Gap at charge neutrality of a Dirac cone in a rectangular superlattice with plane group p2mm

In the infinite plane, H = σ·p + U + mσz with p = −i∇ and

U = −0.4 C₁
m = 0.2 + 0.3 C₂
C₁ = cos x
C₂ = cos x cos y

The coordinates are the phases of the reciprocal basis vectors b₁ and b₂, the second anticlockwise of the first, and energies are in units of ħ|b₁| times the cone's velocity. Reciprocal vectors G = (h, j) have integer entries, and |G|² = h² + 0.75j². Number the bands in order as …, −1, 1, …, continuing from the bare cones. Bound Δ = min E₁(k) − max E₋₁(k).

Bounds, including those on ‖W‖ and |k| below, are rounded outwards (lower ones down, upper ones up). Percentages and bounds on Δ come from the printed numbers.

Term-by-term estimates bound the two entries of W = U + mσz: −0.5 ≤ 0.2 − 0.4 C₁ + 0.3 C₂ ≤ 0.9 and −0.9 ≤ −0.2 − 0.4 C₁ − 0.3 C₂ ≤ 0.5. So ‖W‖ ≤ 0.9.

H has no lowest level, so a truncated matrix A gives no bound by itself. In the window |E| < 0.53, and for |k| ≤ 0.662, an omitted wave keeps a margin d = |G| − 0.662 − 0.9 − 0.53. If every d is positive, the omitted block of H − E has an inverse between ±1/d, even while W is being switched on. So by the Schur complement, with N states kept, bands −1 and 1 lie between levels N/2 and N/2 + 1 of A − R and the same levels of A + R, where R = Σ W|p⟩⟨p|W/d over the omitted states. A bound counts only if it falls inside the window. Where a coarse search puts the edges:

states | least d | E₋₁ at Γ, in A | certified | E₁ at Γ, in A | certified
18 | (√3 − 0.662) − 1.43 ≈ −0.36 | −0.1650 | no bound | 0.1650 | no bound
42 | (√6.75 − 0.662) − 1.43 ≈ 0.51 | −0.16397 | [−0.16416, −0.16379] | 0.16397 | [0.16379, 0.16416]
94 | (√13 − 0.662) − 1.43 ≈ 1.51 | −0.16398 | [−0.16398, −0.16397] | 0.16398 | [0.16397, 0.16398]

In A, E₋₁ is too low with 18 states, and E₁ is too high with 18 states. The lattice's symmetries, with the spin turned to match and time reversed for each reflection, leave 1/4 of the zone, a quadrilateral with corners Γ = (0, 0), Y = (0, 1/2), X = (1/2, 0) and S = (1/2, 1/2).

k | bare cones | E₋₁ | E₁
Γ | 0, 0 | [−0.164, −0.163] | [0.163, 0.164]
Y | −0.43, 0.43 | [−0.361, −0.360] | [0.360, 0.361]
X | −0.50, 0.50 | [−0.447, −0.446] | [0.446, 0.447]
S | −0.66, 0.66 | [−0.455, −0.454] | [0.454, 0.455]

A is affine in k. On a triangle, the top Ritz value of A + R in the centre's states up to band −1 is convex, and so greatest at a corner. Six triangles give E₋₁ ≤ −0.112:

corners | top Ritz value there
Γ, (0, 1/4), (1/4, 1/4) | −0.120, −0.220, −0.301
Γ, (1/4, 0), (1/4, 1/4) | −0.112, −0.273, −0.309
(0, 1/4), Y, (1/4, 1/4) | −0.231, −0.344, −0.286
(1/4, 0), X, (1/4, 1/4) | −0.282, −0.437, −0.301
(1/4, 1/4), Y, S | −0.318, −0.302, −0.425
(1/4, 1/4), X, S | −0.321, −0.409, −0.419

For E₁, add to A − R a large multiple of the projector on the centre's states up to band −1. By its rank, the least eigenvalue is still at most the level that bounds E₁. That is concave, and so least at a corner. Six triangles give E₁ ≥ 0.112:

corners | least eigenvalue there
Γ, (0, 1/4), (1/4, 1/4) | 0.120, 0.220, 0.301
Γ, (1/4, 0), (1/4, 1/4) | 0.112, 0.273, 0.309
(0, 1/4), Y, (1/4, 1/4) | 0.231, 0.344, 0.286
(1/4, 0), X, (1/4, 1/4) | 0.282, 0.437, 0.301
(1/4, 1/4), Y, S | 0.317, 0.302, 0.425
(1/4, 1/4), X, S | 0.321, 0.408, 0.418

Conversely, E₋₁ ≥ −0.16398 at Γ and E₁ ≤ 0.16398 there too, so Δ ≤ 0.32796. The slack is the distance to that, as a share of its size. Now bisect the worst cell repeatedly, each half keeping its parent's bound if that is better.

triangles | max E₋₁ ≤ | min E₁ ≥ | Δ ≥ | slack | time
6 + 6 | −0.112 | 0.112 | 0.224 | 32% | 0.2 s
24 + 24 | −0.16379 | 0.16379 | 0.32758 | 0.12% | 0.9 s

So 0.32758 ≤ Δ ≤ 0.32796. Discarding the cells whose bounds rule them out puts the maximum within 0.016 of Γ and the minimum within 0.016 of Γ, up to symmetry.